The best order of 6 unequal inverse-square repellers in a linear harmonic trap

6 classical particles move on the x axis: 3 of kind A (charge q = 1, trap energy 0.5x²) and 3 of kind B (charge q = 2, trap energy 0.5x²). A pair at distance r adds qq′/r². Find the order in the ground state, and enclose its energy E₀.

Bounds, including the cost of other orders, are rounded outwards (lower ones down, upper ones up), and the closest rival's energy down and its slack up. Percentages come from the printed bounds.

Clusters first. Write each trap energy as kx²/2. The k total 6, so Lagrange's identity bounds the trap energy below by Σ_pairs kk′r²/12, and each pair can be minimized alone.
pair | number | energy | best r | minimum
AA | 3 | (1/12)r² + 1/r² | 1.861 | 0.5774
AB | 9 | (1/12)r² + 2/r² | 2.213 | 0.8165
BB | 3 | (1/12)r² + 4/r² | 2.632 | 1.1547
So E₀ ≥ 12.54. The sum of a triple's three such pair energies has the minimum (certified as below) AAA 2.121 (×1), AAB 2.607 (×9), BAB 3.162 (×9), BBB 4.243 (×1). Each pair lies in 4 triples, and dividing the total by 4 gives E₀ ≥ 14.57. The 15 clusters of 4, divided by 6, give 16.45. The 6 clusters of 5, divided by 4, give 18.27.

In a fixed order each pair energy is convex in x′ − x, so it lies above its tangent at trial positions, a constant force 2qq′/r³. The particles then decouple. With G the net force on one from the others, minimizing kx²/2 − Gx gives E ≥ E_trial − Σ (kx − G)²/(2k) for that whole order. Take BAAABB at −2.69, −1.43, −0.53, 0.33, 1.42, 2.9. For each later particle, a row gives the distance, the pair energy and the force on that particle.
B₁ | 1.26, 1.2598, 1.9996 | 2.16, 0.4287, 0.3969 | 3.02, 0.2193, 0.1452 | 4.11, 0.2368, 0.1152 | 5.59, 0.128, 0.0458
A₂ | 0.9, 1.2346, 2.7435 | 1.76, 0.3228, 0.3669 | 2.85, 0.2462, 0.1728 | 4.33, 0.1067, 0.0493
A₃ | 0.86, 1.3521, 3.1444 | 1.95, 0.526, 0.5395 | 3.43, 0.17, 0.0991
A₄ | 1.09, 1.6834, 3.0887 | 2.57, 0.3028, 0.2356
B₅ | 1.48, 1.8262, 2.4678
particle | G | kx | slack
B₁ | −2.7027 | −2.69 | 8.1×10⁻⁵
A₂ | −1.3329 | −1.43 | 0.0047
A₃ | −0.6426 | −0.53 | 0.0063
A₄ | 0.3322 | 0.33 | 2.4×10⁻⁶
B₅ | 1.4484 | 1.42 | 0.00040
B₆ | 2.8976 | 2.9 | 2.9×10⁻⁶
The rows' pair energies sum to 2.2726 + 1.9103 + 2.0481 + 1.9862 + 1.8262, and the trap adds 10.0486. The minimum for BAAABB is therefore in [20.080, 20.092].

trial for BAAABB | lower | upper | gap/E₀
equal spacing 1.1 from −2.75, matched to the equilibrium | −2 | 22 | 119%
equilibrium rounded to 0.1 | 19.17 | 20.13 | 4.8%
equilibrium rounded to 0.01 | 20.080 | 20.092 | 0.060%
equilibrium rounded to 0.001 | 20.091296 | 20.091372 | 0.00038%
Measured from the final upper bound, the cluster bounds leave 38%, 27%, 18% and 9.1%.

The closest rival, BAABAB, taken at −2.74, −1.48, −0.59, 0.46, 1.54, 2.8, has the unbalanced forces −0.004, −0.029, 0.064, −0.012, −0.034, 0.025, so it can't go below its energy less its slack, 20.483 − 0.004 = 20.479. Certifying all 10 orders (up to reflection) at their equilibria, in interval arithmetic, took 0.02 s.
rank | order | spacings | E, at least
1 | BAAABB | 1.26, 0.89, 0.86, 1.09, 1.48 | 20.091367
2 | BAABAB | 1.26, 0.89, 1.05, 1.08, 1.26 | 20.483
3 | ABAABB | 1.18, 1.09, 0.86, 1.09, 1.47 | 21.23
4 | ABABAB | 1.17, 1.09, 1.05, 1.07, 1.26 | 21.66
5 | ABBAAB | 1.17, 1.30, 1.04, 0.89, 1.26 | 21.75
6 | AABABB | 0.99, 1.06, 1.05, 1.09, 1.47 | 21.78
7 | AAABBB | 0.99, 0.88, 1.04, 1.30, 1.46 | 21.95
8 | AABBAB | 0.99, 1.06, 1.25, 1.07, 1.25 | 22.30
9 | ABABBA | 1.17, 1.09, 1.04, 1.29, 1.16 | 22.95
10 | AABBBA | 0.98, 1.05, 1.25, 1.29, 1.16 | 23.62
The first equilibrium's energy is at most 20.091368. So 20.091367 ≤ E₀ ≤ 20.091368, and the ground state is BAAABB. Any inequivalent order costs at least 0.39 more, about 1.9% of E₀.